One electron on the bare nuclei of C₃H₄O₃ (SMILES O=C(O)/C=C/O)

The 10 nuclei of C₃H₄O₃ are fixed by this idealized Z-matrix, in bohr and degrees:
O1
C2 O1 2.3
O3 C2 2.55 O1 122
C4 C2 2.75 O1 128 O3 180
C5 C4 2.55 C2 119 O1 0
O6 C5 2.6 C4 125 C2 180
H7 O3 1.85 C2 104 O1 0
H8 C4 2.05 C2 118 O1 180
H9 C5 2.05 C4 124 C2 0
H10 O6 1.85 C5 109 C4 0
One nonrelativistic electron in ℝ³ has H = −½Δ − Σ Zᵢ/rᵢ in atomic units. We enclose the deepest levels of this ion, C₃H₄O₃⁴⁵⁺.

Bounds are rounded outwards (lower ones down, upper ones up). Percentages come from the printed numbers.

Near a nucleus Z, the other 9 attract by Φ + U₁ + U₂ + …, where the multipole Uₗ has the angular mean square (Mₗrˡ)²/(2l+1), so M₁ is the field. Its 1s level should be near e = −Z²/2 − Φ. Distances are shown rounded, but all sums use them unrounded.
O1: Φ = 6/2.3 + 8/4.24 + 6/4.54 + 6/5.42 + 8/8.02 + 1/4.22 + 1/6.28 + 1/5.003 + 1/8.83 ≈ 8.629, so e ≈ −40.629. The fields, 1.1 from C2, 0.44 from O3, 0.29 from C4, 0.20 from C5 and 5 more, combine to M₁ = 2.03; M₂ = 0.603 and M₃ = 0.224.
C2: Φ = 8/2.3 + 8/2.55 + 6/2.75 + 6/4.57 + 8/7.03 + 1/3.49 + 1/4.13 + 1/5.08 + 1/7.40 ≈ 12.109, so e ≈ −30.109. The fields, 1.5 from O1, 1.2 from O3, 0.79 from C4, 0.29 from C5 and 5 more, combine to M₁ = 0.227; M₂ = 0.822 and M₃ = 0.464.
O3: Φ = 8/4.24 + 6/2.55 + 6/4.34 + 6/6.71 + 8/8.91 + 1/1.85 + 1/4.62 + 1/7.55 + 1/8.83 ≈ 8.414, so e ≈ −40.414. The fields, 0.92 from C2, 0.44 from O1, 0.32 from C4, 0.29 from H7 and 5 more, combine to M₁ = 1.75; M₂ = 0.469 and M₃ = 0.195.
C4: Φ = 8/4.54 + 6/2.75 + 8/4.34 + 6/2.55 + 8/4.57 + 1/5.89 + 1/2.05 + 1/4.07 + 1/4.68 ≈ 11.006, so e ≈ −29.006. The fields, 0.92 from C5, 0.79 from C2, 0.42 from O3, 0.39 from O1 and 5 more, combine to M₁ = 0.988; M₂ = 0.617 and M₃ = 0.249.
C5: Φ = 8/5.42 + 6/4.57 + 8/6.71 + 6/2.55 + 8/2.6 + 1/8.03 + 1/4.05 + 1/2.05 + 1/3.65 ≈ 10.546, so e ≈ −28.546. The fields, 1.2 from O6, 0.92 from C4, 0.29 from C2, 0.27 from O1 and 5 more, combine to M₁ = 0.854; M₂ = 0.688 and M₃ = 0.291.
O6: Φ = 8/8.02 + 6/7.03 + 8/8.91 + 6/4.57 + 6/2.6 + 1/10.4 + 1/5.17 + 1/3.84 + 1/1.85 ≈ 7.460, so e ≈ −39.460. The fields, 0.89 from C5, 0.29 from H10, 0.29 from C4, 0.12 from O1 and 5 more, combine to M₁ = 1.55; M₂ = 0.410 and M₃ = 0.191.

Cutting space into disjoint balls and their exterior, with Neumann conditions, lowers every level. For a nucleus alone in a ball of radius d, the slopes of hydrogen's regular s and p solutions at Zd give floors, in units of Z²: O (d = 1) has its first two levels above −0.501×64 and −0.159×64; C (d = 0.8) has its first two levels above −0.509×36 and −0.193×36; H (d = 0.5) has no level under −3.056. In C2's ball the others attract by at most Σ Z/(distance − 0.8) ≈ 8/1.5 + 8/1.75 + 6/1.95 + 6/3.77 + 8/6.23 + 1/2.69 + 1/3.33 + 1/4.28 + 1/6.60, which rounds up to 17.0. The exterior's potential is harmonic, so it is lowest on some ball's surface. For each ball, here are that attraction, the floors under its first two levels, and the floor under the potential on its surface.
ball | others | first | second | surface
O1 | 12.2 | −44.3 | −22.4 | −20.2
C2 | 17.0 | −35.4 | −24.0 | −24.5
O3 | 12.0 | −44.1 | −22.2 | −20.0
C4 | 14.6 | −33.0 | −21.6 | −22.1
C5 | 14.2 | −32.6 | −21.2 | −21.7
O6 | 10.5 | −42.6 | −20.7 | −18.5
H7 (the worst H) | 13.2 | −16.3 | – | −15.2
So at most 6 levels lie under ρ = −24.5, set by C2's surface, and the ground energy is at least −44.3, against −1058 for the united atom.

With that count, Temple's lower bound lies about σ²/(−24.5 − e) under the energy of a trial function with variance σ². A plain 1s has σ² ≈ M₁²/Z² + 9M₂²/2Z⁴ + 45M₃²/Z⁶. The factor 1 + Σ Uₗ(1/(lZ²) + r/((l+1)Z)), over l ≤ L, cancels those multipoles and gains about 9M₁²/4Z⁴ + 15M₂²/2Z⁶ + 525M₃²/8Z⁸.
O1: σ² ≈ 2.03²/64 + 0.603²/910 + 0.224²/5825 ≈ 0.065, and with every remainder bounded it is at most 0.066, costing 0.066/16.1 = 0.0041. Polarizing gains 0.0023 + 1.0×10⁻⁵ + 2.0×10⁻⁷, and leaves σ² ≤ 0.00062, 5.6×10⁻⁵, 4.2×10⁻⁵ for L = 1, 2, 3.
C2: σ² ≈ 0.227²/36 + 0.822²/288 + 0.464²/1037 ≈ 0.0040, and with every remainder bounded it is at most 0.0042, costing 0.0042/5.61 = 0.00075. Polarizing gains 8.9×10⁻⁵ + 0.00011 + 8.4×10⁻⁶, and leaves σ² ≤ 0.0028, 0.00029, 3.2×10⁻⁵ for L = 1, 2, 3.
O3: σ² ≈ 1.75²/64 + 0.469²/910 + 0.195²/5825 ≈ 0.048, and with every remainder bounded it is at most 0.049, costing 0.049/15.9 = 0.0031. Polarizing gains 0.0017 + 6.3×10⁻⁶ + 1.5×10⁻⁷, and leaves σ² ≤ 0.00036, 3.3×10⁻⁵, 2.4×10⁻⁵ for L = 1, 2, 3.
C4: σ² ≈ 0.988²/36 + 0.617²/288 + 0.249²/1037 ≈ 0.028, and with every remainder bounded it is at most 0.029, costing 0.029/4.51 = 0.0064. Polarizing gains 0.0017 + 6.1×10⁻⁵ + 2.4×10⁻⁶, and leaves σ² ≤ 0.0015, 0.00013, 3.7×10⁻⁵ for L = 1, 2, 3.
C5: σ² ≈ 0.854²/36 + 0.688²/288 + 0.291²/1037 ≈ 0.022, and with every remainder bounded it is at most 0.023, costing 0.023/4.05 = 0.0057. Polarizing gains 0.0013 + 7.6×10⁻⁵ + 3.3×10⁻⁶, and leaves σ² ≤ 0.0019, 0.00015, 3.3×10⁻⁵ for L = 1, 2, 3.
O6: σ² ≈ 1.55²/64 + 0.410²/910 + 0.191²/5825 ≈ 0.038, and with every remainder bounded it is at most 0.038, costing 0.038/15.0 = 0.0025. Polarizing gains 0.0013 + 4.8×10⁻⁶ + 1.4×10⁻⁷, and leaves σ² ≤ 0.00026, 2.3×10⁻⁵, 1.5×10⁻⁵ for L = 1, 2, 3.

Lehmann's method treats the 6 functions together: if (H−λ)(H−ρ) is negative on the span of m of them, m levels lie between λ and ρ. Terms between sites are bounded by Cauchy–Schwarz. This and Ritz's upper bounds take 0.8 s of interval arithmetic. The table has each level's enclosure without polarization, its widths before rounding as L grows, and the best enclosure.
level | near | L=0 | widths at L=1, 2, 3 | best | width/Φ
1 | O1 | [−40.6332, −40.6291] | 4×10⁻⁵, 3×10⁻⁶, 2×10⁻⁶ | [−40.631399, −40.631396] | 3×10⁻⁵%
2 | O3 | [−40.4173, −40.4142] | 2×10⁻⁵, 2×10⁻⁶, 1×10⁻⁶ | [−40.415907, −40.415905] | 2×10⁻⁵%
3 | O6 | [−39.4624, −39.4598] | 2×10⁻⁵, 1×10⁻⁶, 8×10⁻⁷ | [−39.4611868, −39.4611859] | 1×10⁻⁵%
4 | C2 | [−30.10962, −30.10887] | 0.0005, 5×10⁻⁵, 8×10⁻⁶ | [−30.109090, −30.109081] | 7×10⁻⁵%
5 | C4 | [−29.0125, −29.0061] | 0.0003, 3×10⁻⁵, 1×10⁻⁵ | [−29.00789, −29.00787] | 0.0002%
6 | C5 | [−28.5512, −28.5456] | 0.0005, 4×10⁻⁵, 1×10⁻⁵ | [−28.54697, −28.54695] | 0.0002%

The O levels spread over at least 1.17, from O1 up to O6. The C levels spread over at least 1.56, from C2 up to C5. To more digits O1's e is in [−40.6291035, −40.6291034], so level 1 lies between 0.00229 and 0.00230 below it. The balls' −44.3 was 9.0% too low.